Ground-state bootstrap of two coupled Kerr oscillators with one-photon driving

Bosonic modes a and b have, with no cut-off on the number of quanta,
  H = a†²a² − a†a + (a† + a) + b†²b² − b†b + (b† + b) + 0.5(a†b + b†a).
Bound its lowest eigenvalue E₀ on both sides.

Bounds, including derived ones, are rounded outwards (lower ones down, upper ones up). Widths and growth factors come from the printed numbers.

Means are taken in a ground state, averaged over (a, b) → (b, a) and complex conjugation, so they are real. The equations of motion are
  [a, H] = 2a†a² − a + 0.5b + 1
  [b, H] = 2b†b² + 0.5a − b + 1
Stationarity, ⟨[O, H]⟩ = 0, gives
  O = a: 2⟨a†a²⟩ − ⟨a⟩ + 0.5⟨b⟩ + 1 = 0
  O = a²: 4⟨a†a³⟩ + ⟨ab⟩ + 2⟨a⟩ = 0
  O = ab: 2⟨a†a²b⟩ + 2⟨b†ab²⟩ + 0.5⟨a²⟩ − 2⟨ab⟩ + 0.5⟨b²⟩ + ⟨a⟩ + ⟨b⟩ = 0
  O = b: 2⟨b†b²⟩ + 0.5⟨a⟩ − ⟨b⟩ + 1 = 0
No operator lowers the ground energy, so ⟨O†[H, O]⟩ ≥ 0:
  O = a: −2⟨a†²a²⟩ + ⟨a†a⟩ − 0.5⟨b†a⟩ − ⟨a⟩ ≥ 0
  O = a†: 2⟨a†²a²⟩ + 3⟨a†a⟩ + 0.5⟨b†a⟩ + ⟨a⟩ − 1 ≥ 0
  O = a†a: −0.5⟨b†a⟩ − ⟨a⟩ ≥ 0
  O = a†b: 2⟨a†²b†a²b⟩ − 2⟨a†b†²ab²⟩ − 0.5⟨a†b†a²⟩ + 4⟨a†b†ab⟩ + 0.5⟨b†²ab⟩ − 2⟨b†²b²⟩ − ⟨a†ab⟩ + ⟨b†ab⟩ − 0.5⟨b†a⟩ − ⟨b⟩ ≥ 0

For a short certificate, H equals −4.6 + v†Gv, where the positive pivots of G's Gaussian elimination show that it is a sum of squares:
  v = (b†b, a†a, b, a, b†, a†, 1), G = [1, 0, −0.2558, −0.1563, 0.2558, 0.1563, −1.272; 0, 1, −0.1563, −0.2558, 0.1563, 0.2558, −1.272; −0.2558, −0.1563, 0.4243, 0.3995, 0, 0, 1.112; −0.1563, −0.2558, 0.3995, 0.4243, 0, 0, 1.112; 0.2558, 0.1563, 0, 0, 0.1197, 0.1005, −0.3678; 0.1563, 0.2558, 0, 0, 0.1005, 0.1197, −0.3678; −1.272, −1.272, 1.112, 1.112, −0.3678, −0.3678, 4.3606], pivots ≈ 1.0, 1.0, 0.33, 0.029, 0.0045, 0.0038, 0.063
So E₀ ≥ −4.6.

By themselves, squares O†O with O above degree 2 add nothing, since their leading terms can't cancel. They count in the rows that impose both ⟨O†O⟩ ≥ 0 and ⟨O†[H, O]⟩ ≥ 0. The table has the least and greatest ⟨H⟩ that the constraints allow, for all O up to a degree, from exactly checked semidefinite duals. The width between them is relative to 1.04, the best upper bound's gain over the best coherent state, whose energy is about −3.098.

constraints | free moments | lower | upper | width | seconds
squares only | 21 | −4.156 | none | — | 0.04
both, degree 2 | 29 | −4.155 | −2.617 | 1.5 | 0.09
both, degree 3 | 66 | −4.13793 | −4.106 | 0.031 | 0.6
both, degree 4 | 123 | −4.13728764 | −4.13728763 | 9.6×10⁻⁹ | 6

A trial state with 30 oscillator states a mode gives E₀ ≤ −4.13728763. With constraints left out at degree 3, each bound's distance from the opposite end of the best interval, [−4.13728764, −4.13728763], grows by the factor in brackets:

restriction | lower | upper
O above degree 2 only annihilates | −4.148 (×17) | −3.414 (×23)
O above degree 2 has at most one creation operator | −4.1445 (×11) | −3.852 (×9.1)
no O above degree 2 mixes modes | −4.1420 (×7.3) | −3.793 (×11)
⟨O†[H, O]⟩ ≥ 0 only to degree 2, stationarity kept | −4.1407 (×5.3) | −3.940 (×6.3)
⟨O†O⟩ only to degree 2 | −4.148 (×17) | −3.956 (×5.8)

With ⟨H⟩ at most the trial state's energy, the constraints bound other means, beside uncertified values.

mean of | certified at degree 3 | an optimum with squares only
a†a | [1.1777, 1.1827] | 1.21
a†²a² | [0.5252, 0.5302] | 0.55
a† + a | [−1.6623, −1.6565] | −1.65
a†² + a² | [0.6502, 0.6526] | 0.60
a†b + b†a | [0.965, 0.983] | 0.92
a†b† + ab | [1.780, 1.793] | 1.81
a†b†ab | [1.464, 1.476] | 1.54

The best coherent state, rounded to a = −0.9 and b = −0.9, gives E₀ ≤ −3.097. On the Fock states |1, 0⟩, |1, 1⟩, |1, 2⟩, |2, 1⟩, |2, 2⟩,
  H = [−1, 1, 0, 0, 0; 1, −2, √2, √2, 0; 0, √2, −1, 1, √2; 0, √2, 1, −1, √2; 0, 0, √2, √2, 0],
and the vector (−0.36, 1, −0.51, −0.51, 0.38) gives E₀ ≤ −3.80. The ratio ⟨a†²a²⟩/⟨a†a⟩² is in [0.3754, 0.3823], so the number distribution is narrower than Poisson's. The covariance of a†a and b†b is positive, in [0.065, 0.090].